Boundary terms in a cluster bound for the periodic Anderson model on the square lattice with diagonal bonds at n = 17/6

Spin-½ electrons move on an infinite two-dimensional lattice. Each site i also has a second orbital, labelled i′. The bond vectors, in the lattice basis, are of two types:
  α (sides): (1,0), (0,1), with t = 1
  β (diagonals): (1,1), (1,−1), with t = −0.2
Each site has eight bonds.

  H = −Σ_bonds t T_ij + Σ_sites [U₂ d_i′ + ε′ n_i′ − v T_ii′],

with T_ij = Σ_σ (c†_iσ c_jσ + h.c.), n_i = n_i↑ + n_i↓ and d_i = n_i↑ n_i↓. Here U₂ = 6, ε′ = −3 and v = 2. There are n = 17/6 electrons per site, and e is the ground-state energy per site.

Take the cluster 00 01 10, with sites numbered 1 to 3 in that order. Sites are named by position, so 10 is the site at (1,0). Which equalities between the means of equivalent operators raise its lower bound on e most, starting from equal weights?

Bounds are rounded outwards (lower ones down, upper ones up). Gaps and percentages come from the printed numbers.

Averaging a ground state over the lattice's symmetries keeps its energy and gives equivalent terms equal means. So if a cluster operator h has the same total coefficient, for each type of term, as one cell of H − μ Σ (n_i + n_i′), then e − (17/6)μ = ⟨h⟩, which is at least the lowest level λ of h over all sectors of particle number and Sᶻ. Each bound has its own best μ, and a cluster's means refer to a mixture of the lowest states of h with the right density. The cluster has the bonds α 12 13, β 23. Equal weights give
  h = −(2/3)(T_11′ + T_22′ + T_33′) − (T_12 + T_13) + 0.4 T_23 + 2(d_1′ + d_2′ + d_3′) − (n_1′ + n_2′ + n_3′) − μ[(1/3)(n_1 + n_1′ + n_2 + n_2′ + n_3 + n_3′)],
and e ≥ −5.8268 at μ ≈ 3.26. The largest sector has 400 states. Some of the means that should agree are (uncertified)
  d_1′ 0.552, d_2′ 0.361;
  n_1′ 1.541, n_2′ 1.351;
  T_11′ 0.874, T_22′ 0.830;
  n_1 1.296, n_2 1.480.

Upper bounds come from trial states. Uncorrelated sites, filled at random so as to minimize just the on-site terms, have energy about −4.2953. A Hartree–Fock state (local spins up to 0.37 per orbital, a net spin of 0.42 per site) gives e ≤ −4.8540. Separate strips holding 5/8 of the bonds, in matrix-product states of bond dimension 50, give e ≤ −4.7616. A gap is the distance from a lower bound to −4.8540, relative to the energy −4.2953 + 4.8540 = 0.5587 gained over the uncorrelated sites.

If operators F and G are equivalent in the lattice, a multiple of F − G may be added to h, and the best one forces ⟨F⟩ = ⟨G⟩. Below, operators are averaged over the permutations generated by (2 3). We write S_i for the spin at i, X_ij = Σ_σ (c†_iσ c_jσ + h.c.) n_i,−σ and Y_ij = Σ_σ (c†_iσ c_jσ + h.c.)(n_i,−σ − n_j,−σ)². For the five types of operator whose means disagree most, among simple ones on up to three orbitals, imposing just the most violated relation gives
  n_1′ n_2 − n_1 n_2′, with mean 0.525: e ≥ −5.7881;
  n_2 d_1′ − n_1 d_2′, with mean 0.344: e ≥ −5.7986;
  n_1 n_1′ n_2 − n_1 n_2 n_2′, with mean 0.340: e ≥ −5.8082;
  n_1′ n_2 n_2′ − n_1 n_1′ n_2′, with mean 0.332: e ≥ −5.8125;
  n_1′ d_2 − n_2′ d_1, with mean 0.272: e ≥ −5.7871.
Each step below makes such trials and keeps the best, reoptimizing all coefficients. An arrow is a translation, and ~ another symmetry.
step | F | G | their sites | ⟨F⟩, ⟨G⟩ before | both after | lower bound | its rise as a share of the starting gap
1 | n_1′ d_2 | n_2′ d_1 | 00 01 ~ 01 00 | 0.825, 0.553 | 0.698 | −5.7871 | 4.1%
2 | n_1′ T_22′ | n_2′ T_11′ | 00 01 ~ 01 00 | 1.304, 1.110 | 1.192 | −5.7836 | 0.4%
3 | Y_11′ | Y_22′ | 00 → 01 | 0.377, 0.308 | 0.330 | −5.7774 | 0.6%
4 | n_2 n_2′ | n_1 n_1′ | 01 → 00 | 1.935, 1.822 | 1.896 | −5.7748 | 0.3%
5 | n_1′ T_12′ | n_2′ T_1′2 | 00 01 ~ 01 00 | −0.524, −0.636 | −0.544 | −5.7636 | 1.2%
6 | n_1 n_1′ n_2 | n_1 n_2 n_2′ | 00 01 ~ 00 01 | 2.489, 2.461 | 2.484 | −5.7598 | 0.4%
7 | X_2′2 | X_1′1 | 01 → 00 | 0.751, 0.722 | 0.737 | −5.7575 | 0.2%
8 | d_2′ T_1′2 | d_1′ T_12′ | 01 00 ~ 00 01 | −0.108, −0.121 | −0.117 | −5.7559 | 0.2%
9 | S_1·S_2′ | S_1′·S_2 | 00 01 ~ 00 01 | −0.021, −0.028 | −0.024 | −5.7549 | 0.1%
10 | X_22′ | X_11′ | 01 → 00 | 0.595, 0.587 | 0.591 | −5.7545 | 0.04%
11 | X_12′ | X_21′ | 00 01 ~ 01 00 | −0.278, −0.283 | −0.279 | −5.7543 | 0.02%

At step 3 the largest mismatch, 0.085 between n_1′ T_12′ and n_2′ T_1′2, would have gained 0.0009, against 0.0062 for the one kept. Steps 1, 2, 3, 4, 5, 6, 7, 8, 9, 10 and 11 bring in operators that h did not contain. Rounded to three decimals, the final certificate, at μ = 3.357, adds to h
  0.195(n_1′ d_2 − n_2′ d_1) + 0.123(n_1′ T_22′ − n_2′ T_11′) − 0.038(Y_11′ − Y_22′) + 0.366(n_2 n_2′ − n_1 n_1′) + 0.188(n_1′ T_12′ − n_2′ T_1′2) + 0.149(n_1 n_1′ n_2 − n_1 n_2 n_2′) + 0.304(X_2′2 − X_1′1) + 0.13(d_2′ T_1′2 − d_1′ T_12′) + 0.435(S_1·S_2′ − S_1′·S_2) + 0.122(X_22′ − X_11′) + 0.102(X_12′ − X_21′).
With 0, 1, 2, … electrons the lowest levels are about 0.00, −2.91, −5.91, −8.48, −10.89, −12.56, −14.04, −14.93, −15.266, −15.266, −15.247, −14.39, −13.43. The proved minimum gives e ≥ −15.2660 + 3.357 × 17/6 = −5.7545. A separate certificate, not shown, has less rounded coefficients, and its own minimum over all particle numbers gives −5.7543.

Optimizing the weights of H's terms imposes 4 relations and gives −5.7735. Whole families (on any orbitals, primed or not), with P_ij = c†_i↑ c†_i↓ c_j↓ c_j↑ + h.c., S_ij = ½ c†_i σ c_j + h.c. (σ being the Pauli matrices) and R_kij = c†_k↑ c†_k↓ (c_i↓ c_j↑ + c_j↓ c_i↑) + h.c., add to that:
family | more relations | lower bound | share of that gap closed
+ T_ij | 1 | −5.7565 | 1.8%
+ X_ij | 6 | −5.7571 | 1.8%
+ n_k T_ij | 6 | −5.7580 | 1.7%
+ S_k·S_ij | 6 | −5.7585 | 1.6%
+ d_k S_i·S_j | 6 | −5.7610 | 1.4%
+ n_k S_i·S_j | 6 | −5.7611 | 1.3%
+ R_kij | 6 | −5.7620 | 1.3%
+ S_i·S_j | 2 | −5.7627 | 1.2%
+ d_k T_ij | 6 | −5.7632 | 1.1%
+ Y_ij | 2 | −5.7653 | 0.9%
+ n_i d_j | 6 | −5.7706 | 0.3%
+ d_i d_j | 2 | −5.7706 | 0.3%
+ n_i n_j | 2 | −5.7715 | 0.2%
+ n_k n_i n_j | 2 | −5.7719 | 0.2%
+ P_ij | 2 | −5.7720 | 0.2%
+ the families on up to two orbitals together | 24 | −5.7534 | 2.2%
+ the families on up to three orbitals together | 62 | −5.7530 | 2.2%
The first eight families' largest mismatches at the optimized weights are T_12′ −0.384 against T_1′2 −0.494; X_2′1 −0.295 against X_1′2 −0.399; n_2 T_12′ −0.740 against n_1 T_1′2 −0.894; S_1′·S_12 0.127 against S_2′·S_12 0.087; d_2 S_1·S_2′ −0.031 against d_1 S_1′·S_2 −0.049; n_1 S_2·S_2′ −0.109 against n_2 S_1·S_1′ −0.146; R_11′2′ −0.087 against R_21′2′ −0.115; S_2·S_2′ −0.061 against S_1·S_1′ −0.081.
The family d_i, with one relation, gains next to nothing alone and has no row. The last row took 1 s from a warm start, and the eleven chosen relations reach 98% of its gain over their starting point.

The gap 0.8990 of the best bound splits among the terms of H by the difference of their uncertified means:
term | coefficient per site | mean in the bound | in the best trial state | part of the gap
d_i′ | 6 | 0.4163 | 0.2452 | −1.027
n_i′ | −3 | 1.4060 | 1.2311 | 0.525
T_ii′ | −2 | 0.8351 | 0.8914 | −0.113
T_ij on α bonds | −2 | 0.9900 | 0.3782 | 1.224
T_ij on β bonds | 0.4 | −0.9562 | −0.2320 | 0.290

Result: −5.7530 ≤ e ≤ −4.8540, a gap of 161%. The lower bound comes from adding the families on up to three orbitals together, by a separate certificate that is not shown.